Energy bounds for the spin-½ Heisenberg–XX chain with silver-mean bonds

An infinite chain has spins Sₙ of length ½ (ħ = 1). A bond of type A adds Sₙ·Sₙ₊₁ to H, and one of type B adds 0.75 (SˣₙSˣₙ₊₁ + SʸₙSʸₙ₊₁). The letters are those of the infinite word that A → AAB, B → A generates. Bound the ground-state energy per site, e.

Bounds are rounded outwards (lower ones down, upper ones up). Gaps come from the printed bounds.

The word begins AABAABAAABAABAAABAABAABA. The letter counts transform by [[2, 1], [1, 0]], with leading eigenvalue 1 + √2, so A and B have frequencies √2/2 and (2 − √2)/2. Counting longer words in the substituted ones gives theirs likewise. Share each term equally among the windows of three spins that hold it. H is the sum of the windows' operators, so e is at least the mean of their lowest levels.

bonds | frequency | operator | lowest level
AA | −1 + √2 | 0.5 S₁·S₂ + 0.5 S₂·S₃ | −0.5
AB | (2 − √2)/2 | 0.5 S₁·S₂ + 0.375 (Sˣ₂Sˣ₃ + Sʸ₂Sʸ₃) | −0.4100
BA | (2 − √2)/2 | 0.375 (Sˣ₁Sˣ₂ + Sʸ₁Sʸ₂) + 0.5 S₂·S₃ | −0.4100

So e ≥ −0.4473.

On four spins equal shares give −0.4668. Shares may depend on the word, if they still add up along the chain. These optimized and rounded ones do better:

bonds | frequency | operator | lowest level
AAA | (−4 + 3√2)/2 | 0.3 S₁·S₂ + 0.4 S₂·S₃ + 0.3 S₃·S₄ | −(5 + 2√7)/20 ≈ −0.5146
AAB | (2 − √2)/2 | 0.3 S₁·S₂ + 0.7 S₂·S₃ + 0.35 (Sˣ₃Sˣ₄ + Sʸ₃Sʸ₄) | −0.6274
ABA | (2 − √2)/2 | 0 | 0
BAA | (2 − √2)/2 | 0.4 (Sˣ₁Sˣ₂ + Sʸ₁Sʸ₂) + 0.7 S₂·S₃ + 0.3 S₃·S₄ | −0.6415

So e ≥ −0.4341.

On five spins equal shares give −0.4278. These optimized and rounded ones do better:

bonds | frequency | operator | lowest level
AAAB | (−4 + 3√2)/2 | 0.3 S₁·S₂ + 0.5 S₂·S₃ + 0.7 S₃·S₄ + 0.35 (Sˣ₄Sˣ₅ + Sʸ₄Sʸ₅) | −0.8394
AABA | (2 − √2)/2 | 0 | 0
ABAA | (2 − √2)/2 | 0 | 0
BAAA | (−4 + 3√2)/2 | 0.4 (Sˣ₁Sˣ₂ + Sʸ₁Sʸ₂) + 0.7 S₂·S₃ + 0.5 S₃·S₄ + 0.3 S₄·S₅ | −0.8491
BAAB | 3 − 2√2 | 0.4 (Sˣ₁Sˣ₂ + Sʸ₁Sʸ₂) + S₂·S₃ + S₃·S₄ + 0.35 (Sˣ₄Sˣ₅ + Sʸ₄Sʸ₅) | −1.1946

So e ≥ −0.4099.

From above, cut the chain into blocks in symmetrized ground states, so that cut bonds average to zero. For example, open blocks have ground energies −0.750 for A, −0.375 for B, −1.616 for AAA, −1.288 for AAB and −1.535 for ABA. Optimized cuts give e ≤ −0.329 for blocks of up to 2 spins, −0.369 for 4, −0.378 for 6, −0.382 for 8, −0.386 for 10, −0.387 for 12 and −0.388 for 14. With up to six, the main blocks are AAA (48.5% of the spins), AABAA (30.2%) and AA (21.3%). After 8 substitutions A and B become blocks of 1393 and 577 spins that tile the chain with the frequencies of A and B. On them, matrix-product states of bond dimension 16 have energies of at most −547.40 and −226.84, so the mean energy over the mean length gives e ≤ −0.3929.

In the optimized lower bounds below, each window may pass to the next any operator on their common spins, which can beat the shares printed above. A gap is the distance to −0.3929, as a fraction of |e| ≈ 0.3929.

spins | words | equal shares | gap | optimized | gap | time
3 | 3 | −0.4473 | 14% | −0.4473 | 14% | 0.1 s
4 | 4 | −0.4668 | 19% | −0.434 | 10% | 0.2 s
5 | 5 | −0.4278 | 8.9% | −0.409 | 4.1% | 0.5 s
6 | 6 | −0.436 | 11% | −0.409 | 4.1% | 0.9 s
7 | 7 | −0.420 | 6.9% | −0.4022 | 2.4% | 7 s

Hence −0.4022 ≤ e ≤ −0.3929. The lower bound comes from the optimized windows of seven spins in this table, by a separate certificate that is not printed.